The mixture A₂B in a three-dimensional trap, with Coulomb forces

Two bosons A of mass 1 and one particle B of mass 3 move in ℝ³, each with p²/2m + ½mx² (ħ = ω = 1). A pair at distance r has V = 9/r for AA and V = 3/r for AB. E is the ground-state energy.

Bounds, including those on the pairs' levels, are rounded outwards (lower ones down, upper ones up). The gap and its percentage come from the printed numbers.

The total mass is 2 + 3 = 5. Post's identity makes H − 3/2 a sum of pair terms ½wp² + ½kr² + V, with k = mm′/5 and w = (m + m′)²/(5mm′). Bazley's projection certifies their levels.
pair | number | k | w | √(wk) | first order | level ≥
AA | 1 | 1/5 | 4/5 | 0.4000 | 0.6000 + 7.1810 | 4.1482
AB | 2 | 3/5 | 16/15 | 0.8000 | 1.2000 + 2.9316 | 3.3652
So E ≥ 1.5 + 4.1482 + 2 × 3.3652 = 12.3786.

The internal kinetic energy of A₂ can be reshared, since any normalized mix of pᵢ − P/N, pⱼ − P′/N′ and two species' relative momentum is conjugate to r, with P and P′ their total momenta. A share s from N bosons of total mass M gives like pairs w = 4s/M, and n unlike pairs √w = Σ√(s(N − 1)²/Mn) + √((M + M′)²/5MM′n). A gives 0.36 (was 2/5) to AA and 0.64 (was 3/5) to AB (0.19 s to optimize).
pair | w, rounded down | √(wk) | first order | level ≥
AA | 0.36 × 2 ≥ 0.72000 | 0.37947 | 0.5692 + 7.3726 | 4.1298
AB | [√(0.64 × 1/4) + √(5/12)]² ≥ 1.0930 | 0.8098 | 1.2147 + 2.9138 | 3.3748
Now E ≥ 1.5 + 4.1298 + 2 × 3.3748 = 12.3794.

From above take exp(−½Σar²), with a = −0.066 for AA and 0.38 for AB. A pair has ⟨r²⟩ = (3/2)R and ⟨1/r⟩ = 2/√(πR), where R is its resistance in a network of conductances a. Modes within A have stiffness −2 × 0.066 + 1 × 0.38 = 0.248. Energies are rounded up.
pair | R | (3/4)a(1/m + 1/m′) | (3/4)kR | ⟨V⟩ | all such pairs
AA | 2/0.248 ≈ 8.0645 | −0.0990 | 1.2097 | 3.5761 | 4.6868
AB | (1/2)/0.248 + 1/0.7600 ≈ 3.3319 | 0.3800 | 1.4994 | 1.8546 | 7.4680
With the centre of mass, E ≤ 13.6548.

So 12.3794 ≤ E ≤ 13.6548. The gap 1.2754 is 17% of the trial state's Σ|⟨V⟩| = 7.29, and resharing gained little. Gaussians of the unrounded widths overshoot the reshared levels by totals of 0.7230 for AA and 0.4504 for AB, leaving 0.1020 for the trial state's extra kinetic energy and rounding.

Scaling every V gives:
V for AB | A's share to AB | Post | reshared | upper
0.6/r | 0.72 | 6.645 | 6.653 | 6.838
12/r | 0.61 | 26.090 | 26.090 | 30.469